Whole electrons as constraints: HPC⁻ as the C–P bond stretches, (7e, 6o)

The model geometry is Cs, with these bond lengths in Å: C–P 1.68; P–H 1.49. Angle: H–P–C 105°. From there C–P is set to r = 1.68, 3.4, 4.2 and 5.4 Å, the pieces moving rigidly. At each point H is the Coulomb Hamiltonian of 7 electrons in the 6 active orbitals of a ²A′ CASSCF/cc-pVDZ solution, with 8 inner orbitals (7 a′, 1 a″) kept full. This finite model is defined by its integrals in double precision, and its lower bounds say nothing about the continuum.

The active orbitals are rotated to diagonalize their Löwdin population on one side of the bond, A (C), assigned to A if that exceeds ½, and made natural within each side. At 5.4 Å, A has orbitals 1, 2, 3 and 4 of these (Cs labels):
1 (a′): C 2s
2 (a′): C 2p
3 (a″): C 2pπ
4 (a′): C 2p
5 (a′): P 3p
6 (a″): P 3pπ

E(r) is H's lowest doublet eigenvalue, in millihartree (mEh) from −379.106 hartree, and the stretching energy is E(5.4 Å) − E(1.68 Å). Do the density-matrix lower bounds share out fractions of an electron, and what does it buy to forbid that?

Energy bounds are rounded outwards (lower ones down, upper ones up). The gaps and percentages that follow come from the printed numbers.

⟨H⟩ is linear in the one- and two-electron density matrices (the moments), so its minimum under conditions that every state obeys is a lower bound, here certified in interval arithmetic. The minimizing moments are called the optimum. With annihilators a, occupations n = a†a and their total N, ⟨B†B⟩ ≥ 0 for any linear combination B of monomials aa (D), a†a† (Q) or a†a (G). For aaa (T1) or a†aa (T2), the three-electron terms cancel in ⟨B†B + BB†⟩ ≥ 0. With S_z = S = 1/2, the sum rules are ⟨X(N↑ − 4)⟩ = ⟨X(N↓ − 3)⟩ = ⟨XS₊⟩ = 0 for X = 1 or a†a.

A count K, meaning a sum of occupations with integer coefficients, has integer eigenvalues, so ⟨(K − j)(K − j − 1)⟩ ≥ 0 for every whole j. This cut is linear in the moments. It says that if ⟨K⟩ has the fractional part f, then K's variance is at least f(1 − f), where G only asks for 0.

Full CI gives a numerically exact trial state Ψ, and a stretching energy of 148.423 mEh. Each lower bound below is followed by its gap to the trial energy, as a share of that. N_A counts the active electrons on A, and is listed by its mean and variance (rounded and uncertified). A ! marks a variance that no state could have.
r | E ≤ | N_A in Ψ | E ≥ by DQG | its N_A | E ≥ by DQG+T1+T2 | its N_A
1.68 Å | 0.047 | 4.620, 0.599 | −4.14 (2.8%) | 4.620, 0.574 | −0.103 (0.10%) | 4.620, 0.596
3.4 Å | 123.83 | 4.628, 0.241 | 101.2 (15%) | 4.559, 0.101 ! | 113.29 (7.1%) | 4.571, 0.101 !
4.2 Å | 142.856 | 4.913, 0.081 | 110.5 (22%) | 4.629, 0.019 ! | 118.2 (17%) | 4.603, 0.019 !
5.4 Å | 148.470 | 4.997, 0.003 | 110.4 (26%) | 4.638, 0.001 ! | 116.5 (22%) | 4.597, 0.004 !
So at 5.4 Å, DQG and DQG+T1+T2 share the charge between the sides as no state or mixture of states could.

At 5.4 Å, Ψ has the leading weights |211111⟩ 0.997, |211021⟩ 0.0025 (digits are occupations), and the mean occupations 2.00, 1.00, 1.00, 1.00, 1.00, 1.00. The DQG optimum has 1.98, 0.96, 0.94, 0.76, 1.18, 1.18. A search over coefficients 0 and ±1 now adds, at first one at a time, cuts that are violated by over 0.001 (n with no arrow counts both spins). Each line describes the optimum under the cuts above it, only the first few are shown, and a sum marked ≈ was taken before rounding. From DQG, each line's cut is the best of up to six tried, except an opening one for N_A.

From DQG, where E ≥ 110.4:
K = N_A = n₁ + n₂ + n₃ + n₄ has the mean 1.980 + 0.957 + 0.939 + 0.763 ≈ 4.638 and, from its terms' variances and covariances, the variance 0.040 + 0.042 + 0.057 + 0.185 + 2(−0.003 − 0.012 − 0.020 + 0.039 − 0.078 − 0.087) ≈ 0.001, below 0.638×0.362 = 0.231 (in Ψ, 4.997 and 0.003). Imposing ⟨(K − 4)(K − 5)⟩ ≥ 0 gives E ≥ 148.395, with 99.8% of the gap closed.
K = n₁ + n₄ + n₅ − n₃↓ − n₆ has the mean 2.7782 and the variance 0.1705, below 0.7782×0.2218 = 0.1726 (in Ψ, 2.7782 and 0.1726). Imposing ⟨(K − 2)(K − 3)⟩ ≥ 0 gains next to nothing.

From DQG+T1+T2, where E ≥ 116.5:
K = N_A = n₁ + n₂ + n₃ + n₄ has the mean 4.597 and the variance 0.004, below 0.597×0.403 = 0.241 (in Ψ, 4.997 and 0.003). Imposing ⟨(K − 4)(K − 5)⟩ ≥ 0 gives E ≥ 148.454, with 99.9% of the gap closed.

At 3.4 Å, the orbitals are 1 [C 2s, a′], 2 [C 2p, a′], 3 [C 2pπ, a″], 4 [C 2p, a′], 5 [P 3p, a′] and 6 [P 3pπ, a″], with the first 4 on A. Ψ has the leading weights |211111⟩ 0.618, |211021⟩ 0.356, |210112⟩ 0.012, |011221⟩ 0.0046, and the mean occupations 1.99, 1.00, 0.99, 0.65, 1.36, 1.01. The DQG optimum has 1.97, 0.99, 0.91, 0.69, 1.32, 1.12.

From DQG, where E ≥ 101.2:
K = N_A = n₁ + n₂ + n₃ + n₄ has the mean 1.969 + 0.989 + 0.911 + 0.690 ≈ 4.559 and, from its terms' variances and covariances, the variance 0.060 + 0.012 + 0.084 + 0.231 + 2(−0.013 − 0.015 − 0.031 + 0.011 − 0.013 − 0.082) ≈ 0.101, below 0.559×0.441 = 0.247 (in Ψ, 4.628 and 0.241). Imposing ⟨(K − 4)(K − 5)⟩ ≥ 0 gives E ≥ 116.19, with 66% of the gap closed.
K = n₁↓ + n₂ + n₃ has the mean 2.9454 and the variance 0.0453, below 0.9454×0.0546 = 0.0516 (in Ψ, 2.9815 and 0.0213). Imposing ⟨(K − 2)(K − 3)⟩ ≥ 0 gains next to nothing.

From DQG+T1+T2, where E ≥ 113.29:
K = N_A = n₁ + n₂ + n₃ + n₄ has the mean 4.571 and the variance 0.101, below 0.571×0.429 = 0.245 (in Ψ, 4.628 and 0.241). Imposing ⟨(K − 4)(K − 5)⟩ ≥ 0 gives E ≥ 121.61, with 79% of the gap closed.

The lower bounds after up to 28 such cuts each (at most 12 a round), with the share of each gap that the cut for N_A alone closes, and that all of them close (– if the search found none violated by over 0.001, or there was no gap):
r | DQG and cuts | N_A alone | all cuts | DQG+T1+T2 and cuts | N_A alone | all cuts
1.68 Å | −4.14 (2.8%) | – | – | −0.103 (0.10%) | – | –
3.4 Å | 116.44 (5.0%) | 66% (E ≥ 116.19) | 67% | 121.61 (1.5%) | 79% (E ≥ 121.61) | 79%
4.2 Å | 140.879 (1.3%) | 94% (E ≥ 140.861) | 94% | 142.360 (0.33%) | 98% (E ≥ 142.360) | 98%
5.4 Å | 148.395 (0.051%) | 99.8% (E ≥ 148.395) | 99.8% | 148.454 (0.011%) | 99.9% (E ≥ 148.454) | 99.9%

At 5.4 Å, DQG with cuts (12 s, the whole search included) is tighter than DQG+T1+T2 without (4.7 s). In this orbital space the stretching energy is at least 110.4 − 0.047 = 110.353 mEh by DQG, and at least 148.454 − 0.047 = 148.407 by DQG+T1+T2 and cuts.